The three lowest ³D° levels of C⁴⁺, with the nucleus screened at κ = 0.01

Two electrons move in continuous space around a fixed nucleus of charge 6. In atomic units,
H = p₁²/2 + p₂²/2 − 6exp(−0.01r₁)/r₁ − 6exp(−0.01r₂)/r₂ + 1/r₁₂.
The ³D° sector has L = 2, odd parity and antisymmetry in the positions of 1 and 2. It has no s orbitals, so its continuum starts at E∞, the screened 2p energy of C⁵⁺. Enclose its lowest levels E₁ ≤ E₂ ≤ E₃, relative to the binding energies Bₖ = E∞ − Eₖ, taking the bound on E₄ from a homotopy.

Bounds and the final ranges are rounded outwards (lower ends down, upper ends up), but Ritz values along the path to the nearest. Gaps, shortfalls and margins come from the printed numbers, unless stated otherwise.

The start. Dropping 1/r₁₂ leaves H(0), two electrons in −6exp(−0.01r)/r. Counting nodes in interval arithmetic gives −4.4402491733 ≤ E∞ ≤ −4.4402491731. Every other orbital with l ≥ 1 lies above −2.0, and twice that exceeds E∞, so below E∞ one electron stays in 2p. Screening raises a level by between 0 and 0.06:
orbital | Coulomb | screened ≥ | Coulomb + 0.06
3d | −2.00000 | −1.94055 | −1.94000
4d | −1.12500 | −1.06605 | −1.06500
5d | −0.72000 | −0.66170 | −0.66000
6d | −0.50000 | −0.44249 | −0.44000
7d | −0.36735 | −0.31075 | −0.30735
8d | −0.28125 | −0.22566 | −0.22125
9d | −0.22222 | −0.16777 | −0.16222
10d | −0.18000 | −0.12678 | −0.12000
11d | −0.14876 | −0.09687 | −0.08876
12d | −0.12500 | −0.07452 | −0.06500
Adding E∞, the lowest ³D° levels of H(0) are at least −6.3808 (2p3d), −5.5063 (2p4d), −5.1020 (2p5d), −4.8828 (2p6d), −4.7510 (2p7d), −4.6660 (2p8d), −4.6081 (2p9d), −4.5671 (2p10d), −4.5372 (2p11d) and −4.5148 (2p12d).

The homotopy. H(t) = H(0) + t/r₁₂ increases with t, so a lower bound on a level holds for all later t. Each step picks a t at which level j is still under the known bound ρ on level j + 1, and bounds level j by Temple's inequality, Eⱼ ≥ ⟨H⟩ − σ²/(ρ − ⟨H⟩), for a function of 174 terms with variance σ². It starts from H(0)'s level 6, and rounds each bound down:
t | known | ⟨H(t)⟩ | σ² | new
0.755 | E₆ ≥ −4.666 | −4.66681 | 9.28e-7 | E₅ ≥ −4.668
1 | E₅ ≥ −4.668 | −4.73419 | 1.74e-6 | E₄ ≥ −4.7343
So the index falls from 6 to 4, and that level's Ritz value at t = 1 is −4.7342.

The lowest Ritz values along the path, in the homotopy's space of 174 terms:
t | E₁ | E₂ | E₃ | E₄ | E₅
0 | −6.3808 | −5.5063 | −5.1019 | −4.8827 | −4.7510
0.25 | −6.2268 | −5.4188 | −5.0455 | −4.8433 | −4.7220
0.5 | −6.0785 | −5.3344 | −4.9911 | −4.8054 | −4.6941
0.75 | −5.9359 | −5.2533 | −4.9389 | −4.7690 | −4.6673
1 | −5.7990 | −5.1753 | −4.8888 | −4.7342 | −4.6417

Temple and Lehmann. Take the bound on E₄ as ρ = −4.7343. No level lies between E₃ and ρ, so (H − E₃)(H + 4.7343) ≥ 0. Any ψ with ⟨H⟩ < −4.7343 and variance σ² then gives E₃ ≥ ⟨H⟩ − σ²/(−4.7343 − ⟨H⟩). Temple's bound uses the third Rayleigh–Ritz function, and Lehmann's the function that maximizes the right-hand side, among
ψ = [Aw₂P(Ω) + Aw₁P(Ω − 2)] exp(−3r₁ − 1.3r₂) + Aw₂P(Ω − 2) exp(−4.5r₁ − 4.5r₂) − (1 ↔ 2),
where wⱼ = xⱼ + iyⱼ, A = w₁z₂ − z₁w₂, and each P(n) is any polynomial of degree n in r₁, r₂, r₁₂ (absent for n < 0). The table gives the Ritz upper bound, that function's variance, the two lower bounds, and the gap from Lehmann to Ritz.
Ω | terms | Ritz | σ² | Temple | Lehmann | gap/B₃ | seconds
1 | 4 | −2.13 | 8.54 | – | – | – | 0.03
2 | 12 | −4.7748 | 0.199 | −9.7 | −5.19 | 0.93 | 0.1
3 | 28 | −4.8774 | 0.02899 | −5.08 | −4.911 | 0.075 | 0.2
4 | 55 | −4.8878 | 0.00418 | −4.916 | −4.8898 | 0.0045 | 0.4
5 | 96 | −4.88872 | 3.26e-4 | −4.8909 | −4.88883 | 2.5e-4 | 0.9
6 | 154 | −4.8887701 | 1.84e-5 | −4.88889 | −4.8887756 | 1.2e-5 | 2
Up to Ω = 1 the Ritz value exceeds −4.7343, so no lower bound is given. Interval arithmetic certifies −4.8887756 ≤ E₃ ≤ −4.8887701, and the upper bound gives the scale B₃ ≈ 0.4485.

A certificate of 10 terms:
ψ = (1 + 0.17r₁₂ − 0.42r₂² − 0.097r₂r₁₂ + 0.089r₂³ + 0.0059r₂r₁₂²) Aw₂ exp(−3r₁ − 1.3r₂) + (0.11 − 0.03r₂) Aw₁ exp(−3r₁ − 1.3r₂) + (2r₂ + 1.9r₁) Aw₂ exp(−4.5r₁ − 4.5r₂) − (1 ↔ 2)
has ⟨H⟩ ≈ −4.8715 and σ² ≈ 0.00710. Subtracting 0.00710/0.1372 gives E₃ ≥ −4.924, which is 0.079 B₃ short of the upper bound. Refitting without each term in turn, with unrounded coefficients, multiplies the shortfall by 7.6, 2.3, 8.7, 1.9, 9.1, 1.5, 1.4, 1.2, 1.4, 1.3.

What mattered for E₃. With the space at Ω = 5 restricted in one way at a time, the unrounded bounds lie this far from the unrounded Ritz value at Ω = 6, in units of B₃:
restriction | terms | Ritz above | Lehmann below
full space | 96 | 1.1e-4 | 1.3e-4
without exp(−4.5r₁ − 4.5r₂) | 76 | 2.7e-4 | 7.8e-4
no r₁₂ in P | 41 | 0.0013 | 0.041
even powers of r₁₂ in P | 60 | 2.7e-4 | 0.018
P linear in r₁₂ | 68 | 1.2e-4 | 0.0014
P quadratic in r₁₂ | 84 | 1.1e-4 | 1.9e-4
only the factor Aw₂ | 76 | 1.4e-4 | 2.6e-4

Level 2. The lower bound on E₃, rounded down, now serves as ρ = −4.889, with
ψ = [Aw₂P(Ω) + Aw₁P(Ω − 2)] exp(−3r₁ − 1.6r₂) + Aw₂P(Ω − 2) exp(−4.5r₁ − 4.5r₂) − (1 ↔ 2).
Ω | terms | Ritz | σ² | Temple | Lehmann | gap/B₂ | seconds
1 | 4 | −5.069 | 0.129 | −5.79 | −5.78 | 0.97 | 0.04
2 | 12 | −5.167 | 0.0221 | −5.247 | −5.192 | 0.034 | 0.1
3 | 28 | −5.174909 | 0.00220 | −5.1827 | −5.1761 | 0.0016 | 0.2
4 | 55 | −5.175320 | 1.21e-4 | −5.17575 | −5.175407 | 1.2e-4 | 0.4
5 | 96 | −5.1753339 | 5.62e-6 | −5.175354 | −5.1753406 | 9.1e-6 | 0.9
6 | 154 | −5.175334348 | 2.51e-7 | −5.17533523 | −5.17533481 | 6.3e-7 | 2
At Ω = 2, by the unrounded values, Lehmann gives up about 0.0049 in ⟨H⟩ to cut σ² from 0.0221 to 0.00788. So −5.17533481 ≤ E₂ ≤ −5.175334348, and the upper bound gives the scale B₂ ≈ 0.7351.

A certificate of 9 terms:
ψ = (1 − 0.25r₂ + 0.085r₁₂ − 0.074r₁r₂ − 0.032r₂r₁₂ + 0.071r₁r₁₂ − 0.035r₂³ + 0.028r₁r₂² − 0.027r₁r₂r₁₂) Aw₂ exp(−3r₁ − 1.6r₂) − (1 ↔ 2)
has ⟨H⟩ ≈ −5.17262 and σ² ≈ 0.00208. Subtracting 0.00208/0.28362 gives E₂ ≥ −5.1800, which is 0.0063 B₂ short of the upper bound. Refitted without each term in turn, the shortfall grows by factors of 32, 5.2, 2.1, 1.9, 1.8, 1.9, 22, 1.7, 1.6.

Uncertified moments of three trial functions for E₂, where a cusp is the mean logarithmic slope of ψ/A at contact:
function | Ritz, Ω = 2 | Lehmann, Ω = 2 | Ritz, Ω = 6
⟨r₁⟩ = ⟨r₂⟩ | 2.325 | 2.233 | 2.482
⟨r₁₂⟩ | 3.918 | 3.741 | 4.225
⟨1/r₁₂⟩ | 0.3262 | 0.3505 | 0.3051
cusp in r₁ (Kato's value: −3) | −3.036 | −3.008 | −3.000

Level 1. The lower bound on E₂, rounded down, now serves as ρ = −5.176, with
ψ = [Aw₂P(Ω) + Aw₁P(Ω − 2)] exp(−3r₁ − 2.2r₂) + Aw₂P(Ω − 2) exp(−4.5r₁ − 4.5r₂) − (1 ↔ 2).
Ω | terms | Ritz | σ² | Temple | Lehmann | gap/B₁ | seconds
0 | 1 | −5.67 | 0.2423 | −6.17 | −6.17 | 0.37 | 0.04
1 | 4 | −5.7884 | 0.0330 | −5.843 | −5.816 | 0.020 | 0.05
2 | 12 | −5.79861 | 0.00257 | −5.8028 | −5.79954 | 6.8e-4 | 0.2
3 | 28 | −5.799024 | 1.61e-4 | −5.79929 | −5.799098 | 5.4e-5 | 0.3
4 | 55 | −5.7990368 | 8.56e-6 | −5.799051 | −5.7990450 | 6.0e-6 | 0.6
5 | 96 | −5.79903721 | 8.86e-7 | −5.7990387 | −5.79903820 | 7.3e-7 | 2
So −5.79903820 ≤ E₁ ≤ −5.79903721, and the upper bound gives the scale B₁ ≈ 1.359.

A certificate of 8 terms:
ψ = (1 + 0.19r₂ + 0.19r₁₂ + 0.21r₂² − 0.085r₁r₂ + 0.089r₁r₁₂ − 0.026r₁₂²) Aw₂ exp(−3r₁ − 2.2r₂) + (−0.023r₁₂) Aw₁ exp(−3r₁ − 2.2r₂) − (1 ↔ 2)
has ⟨H⟩ ≈ −5.796864 and σ² ≈ 0.00172. Subtracting 0.00172/0.620864 gives E₁ ≥ −5.79964, which is 4.4e-4 B₁ short of the upper bound. Refitted without each term in turn, the shortfall grows by factors of 220, 3.7, 12, 19, 4.2, 3.9, 3.0, 1.4.

Where the slack in E₁ is. By quadrature, each range of the larger distance holds these shares of the Ritz function's probability and variance:
max(r₁, r₂) | probability at Ω = 4 | σ² at Ω = 2 | σ² at Ω = 4
below 0.3 | < 0.1% | 4.9% | 5.0%
0.3 to 0.9 | 2.3% | 48.8% | 35.0%
0.9 to 2 | 49.6% | 22.4% | 45.2%
2 to 5 | 47.9% | 22.1% | 12.8%
above 5 | 0.2% | 1.8% | 2.0%

What the starting level buys:
start at t = 0 | steps in t | E₄ ≥ | margin over E₃'s upper bound, in B₃
E₄ ≥ −4.8828 | none | −4.8828 | 0.013
E₅ ≥ −4.751 | 0.87 | −4.7536 | 0.30
E₆ ≥ −4.666 | 0.755, 1 | −4.7343 | 0.34
E₇ ≥ −4.6081 | 0.665, 1, 1 | −4.7343 | 0.34
E₈ ≥ −4.5671 | 0.59, 1, 1, 1 | −4.7343 | 0.34
E₉ ≥ −4.5372 | 0.53, 1, 1, 1, 1 | −4.7343 | 0.34
E₁₀ ≥ −4.5148 | 0.48, 0.955, 1, 1, 1, 1 | −4.7343 | 0.34

What follows. One unit of energy is about 27.211 eV, and the approximate values come from the lower ends. The last 2 columns show how far each lower bound falls short of the best upper one, divided by that level's scale.
k | Bₖ | ≈ Bₖ in eV | H(0) | Lehmann
1 | 1.35878803 to 1.35878903 | 37.0 | 0.43 | 7.3e-7
2 | 0.735085174 to 0.735085637 | 20.0 | 0.45 | 6.3e-7
3 | 0.4485209 to 0.4485265 | 12.2 | 0.48 | 1.2e-5
The fourth ³D° level is bound by at most 0.30.